A Delsarte–Yudin test of a Reed–Solomon code of length 2 and dimension 2 over GF(7) as a ground state of 1/(r² + 2) on S¹¹

N = 49 classical particles lie on the unit sphere in ℝ¹², and r is the chord between two. The energy E sums 1/(r² + 2) over all 1176 pairs, and E₀ is its minimum. The candidate is the values of all polynomials of degree below 2 over GF(7) at 2 fixed points, with each symbol replaced by a vertex of a regular simplex in ℝ⁶ centred at 0 and the whole vector normalized.

Bounds are rounded outwards (lower ones down, upper ones up). Unlike other decimals, differences from a bound (also as percentages) use its printed value.

Words that differ in w places have the inner product 1 − (7/12)w. Any 2 symbols determine a word, so inclusion–exclusion counts its partners as 12 at w = 1, 36 at w = 2.

With t = x·y = 1 − r²/2, a pair has f(t) = 1/(4 − 2t). The zonal polynomials of S¹¹ are P₁ = t, P₂ = (12t² − 1)/11, P₃ = (14t³ − 3t)/11, P₄ = (224t⁴ − 84t² + 3)/143, … Decimals are calculated from unrounded values, and then rounded.
t | partners n | f | P₂ | P₃ | P₄
−1/6 | 36 | 3/13 | −2/33 | 47/1188 | 68/11583
5/12 | 12 | 6/19 | 13/132 | −205/9504 | −3131/92664
So E/N = ½ Σ n f = 1494/247. The candidate's structure factors S_k = 1 + Σ n P_k are S₁ = 0, S₂ = 0, S₃ = 1715/792, S₄ = 6223/7722, so it's a 2-design. Any configuration's S_k are sums of squares, and for h = Σ c_k P_k,
2E/N = 49c₀ − h(1) + Σ n (f − h) + Σ_(k≥1) c_k S_k.
A bound needs h ≤ f and c₁, c₂, … ≥ 0.

Interpolating f at its own −1/6, −1/6, 5/12, 5/12 gives Newton coefficients 3/13, 18/169, 216/3211, 2592/61009, and h = 15570/61009 + (56934/427063) P₁ + (3564/61009) P₂ + (14256/427063) P₃. It proves E₀/N ≥ 6.0124, and misses the candidate by (c₃S₃)/2 ≈ 0.036.

In an ideal 3-design, the 48 partners would have Σt = −1, Σt² = 37/12, Σt³ = −1. Gauss quadrature puts them at the roots of 432t² + 132t − 25, that is at −0.4378, 0.1322, with weights 12.89, 35.11. Let h touch f nearby. The divided differences of f at −1/2, −1/2, 0, 0 are
order 0: 1/5, 1/5, 1/4, 1/4
order 1: 2/25, 1/10, 1/8
order 2: 1/25, 1/20
order 3: 1/50
Newton's products expand as
t + 1/2 = 1/2 + P₁
(t + 1/2)² = 1/3 + P₁ + (11/12) P₂
(t + 1/2)²t = 1/12 + (13/28) P₁ + (11/12) P₂ + (11/14) P₃
So h = 51/200 + (181/1400) P₁ + (11/200) P₂ + (11/700) P₃. The slack f − h = (1/50)(t + 1/2)²t²/(2 − t) is nonnegative on [−1, 1). Hence E₀/N ≥ (49c₀ − h(1))/2 = (49 × 51/200 − 91/200)/2, and
6.0200 ≤ E₀/N ≤ 6.0486.

These bounds differ by 0.0286, which is 34% of the 0.0837 saved over random positions. Of the slack, 1.8% comes from t = −1/6, 38.7% from t = 5/12 and 59.5% from S₃. The candidate is not a ground state: numerical descent reaches a verified E/N ≤ 6.0218, which is below the candidate's E/N by 0.0268, or 94% of the gap. So 6.0200 ≤ E₀/N ≤ 6.0218.

Lower degrees give 5.93 (degree 1, contacts at −0.021) and 6.002 (degree 2, contacts at −1, 0.044).